A sum of squares for a compass model on an infinite chain of linked triangles

Each site has a spin ½ with Pauli matrices X, Y, Z, and a string is a product of these. H is the sum of h over all shifts of the site numbers by multiples of 3. Enclose the ground-state energy per cell, e₀, for
  (a) h = X₁X₂ + Y₁Y₃ + X₂X₃ + Z₃Z₄
  (b) h = 4Y₁Y₂ + 4X₁X₃ + 3Z₂Z₃ + 4X₃X₄

Bounds are rounded outwards (lower ones down, upper ones up). Unless stated otherwise, percentages come from the rounded numbers as printed.

(a) Giving each term its own lowest eigenvalue, e₀ ≥ −4. The aim is to write the energy as a constant plus squares A†A, whose means cannot be negative. H is unchanged by shifts. Average the ground state over them, and write ≃ between operators that then have equal means. In A†A, two strings with real coefficients leave a cross term only if they commute, and a relative factor i reverses that. Take
  A₁ = 2 + 2X₄X₅ − iX₂Y₃Z₄
    A₁†A₁ = 9 + 8X₄X₅ − 4X₂Y₃Y₄X₅ ≃ 9 + 8X₁X₂ − 4X₂Y₃Y₄X₅
  A₂ = 2 + 5Y₁Y₃ − 4iZ₁X₂Y₃ − iZ₃Y₄X₅
    A₂†A₂ = 46 + 20Y₁Y₃ + 40X₁X₂ + 10Y₁X₃Y₄X₅
  A₃ = 6Z₃ + 4Z₄ − 3iY₁X₃ + 4iX₂Y₃ + iY₄X₅
    A₃†A₃ = 78 + 48Z₃Z₄ + 36Y₁Y₃ + 48X₂X₃ + 8X₄X₅ − 6Y₁X₃Y₄X₅ + 8X₂Y₃Y₄X₅ ≃ 78 + 48Z₃Z₄ + 36Y₁Y₃ + 48X₂X₃ + 8X₁X₂ − 6Y₁X₃Y₄X₅ + 8X₂Y₃Y₄X₅
Let W = 10A₁†A₁ + 3A₂†A₂ + 5A₃†A₃, and compare it with the energy term by term:
operator | coefficient in W | in 240h
X₁X₂ | 10·8 + 3·40 + 5·8 = 240 | 240
Y₁Y₃ | 3·20 + 5·36 = 240 | 240
X₂X₃ | 5·48 = 240 | 240
Z₃Z₄ | 5·48 = 240 | 240
X₂Y₃Y₄X₅ | 10·(−4) + 5·8 = 0 | 0
Y₁X₃Y₄X₅ | 3·10 + 5·(−6) = 0 | 0
1 | 10·9 + 3·46 + 5·78 = 618 | 0
So 240h ≃ W − 618. As ⟨W⟩ ≥ 0, e₀ ≥ −2.575.

For an upper bound, start from the uniform mixture with X₁X₂ = X₂X₃ = −1, repeated every three sites. With c = cos θ and s = sin θ, U = exp(iθG/2) has U†PU = cP + i·sPG if P anticommutes with G. Apply U, with all its repeats, in turn for
  G = Z₁X₂Y₃, c₁ = 15/17, s₁ = −8/17
  G = X₂Y₃Z₄, c₂ = 12/13, s₂ = 5/13
Only products of the fixed strings have nonzero means in the starting state, so ⟨X₁X₂⟩ = ⟨X₂X₃⟩ = −c₁c₂ = −180/221, ⟨Y₁Y₃⟩ = s₁c₂ = −96/221, ⟨Z₃Z₄⟩ = −c₁s₂ = −75/221. This gives ⟨h⟩ = −180/221 − 96/221 − 180/221 − 75/221 = −531/221 ≤ −2.4027.

Hence −2.575 ≤ e₀ ≤ −2.4027, a gap of 7.2% of the trial energy's depth below the spectrum's mean (at 0). A ring of 12 sites gives −2.432 (uncertified). Of the unrounded lower bound's slack in that ring, in shares rounded to add up, the squares in turn hold 23%, 38%, 39%.

(b) Term by term, e₀ ≥ −15. Average as before. Take
  A₁ = 4 + 10Z₂Z₃ − 4iY₁X₂Z₃ + 8iX₁Z₂Y₃ − iX₃Z₄Y₅
    A₁†A₁ = 197 + 80Z₂Z₃ + 80Y₁Y₂ + 160X₁X₃ + 20Z₂Y₃Z₄Y₅
  A₂ = 4X₃ + 4X₄ − iZ₂Y₃ + 2iZ₄Y₅
    A₂†A₂ = 37 + 32X₃X₄ + 8Z₂Z₃ + 16Y₄Y₅ − 4Z₂Y₃Z₄Y₅ ≃ 37 + 32X₃X₄ + 8Z₂Z₃ + 16Y₁Y₂ − 4Z₂Y₃Z₄Y₅
Let W = A₁†A₁ + 5A₂†A₂:
operator | in W | in 40h
Y₁Y₂ | 80 + 5·16 = 160 | 160
X₁X₃ | 160 | 160
Z₂Z₃ | 80 + 5·8 = 120 | 120
X₃X₄ | 5·32 = 160 | 160
Z₂Y₃Z₄Y₅ | 20 + 5·(−4) = 0 | 0
1 | 197 + 5·37 = 382 | 0
So 40h ≃ W − 382. Thus e₀ ≥ −9.55.

For an upper bound, take the state (unnormalized, with Z = 1 on ↑), repeated every three sites:
  2|↑↑↑⟩ + 2|↑↑↓⟩ − 7|↑↓↑⟩ − 5|↑↓↓⟩ + |↓↑↑⟩ + |↓↑↓⟩ + 7|↓↓↑⟩ + 5|↓↓↓⟩ on sites 1, 2 and 3, with ⟨X₁⟩ = −70/79, ⟨X₃⟩ = 75/79, ⟨X₁X₃⟩ = −66/79, ⟨Y₁Y₂⟩ = −36/79, ⟨Z₂Z₃⟩ = −24/79
A term's mean is the product of its parts' means in the blocks. This gives ⟨h⟩ = 4·(−36/79) + 4·(−66/79) + 3·(−24/79) + 4·(75/79)·(−70/79) ≤ −9.4407.

Hence −9.55 ≤ e₀ ≤ −9.4407, a gap of 1.2% of the trial energy's depth below the spectrum's mean (at 0). A ring of 12 sites gives −9.476. The squares hold 40%, 60%.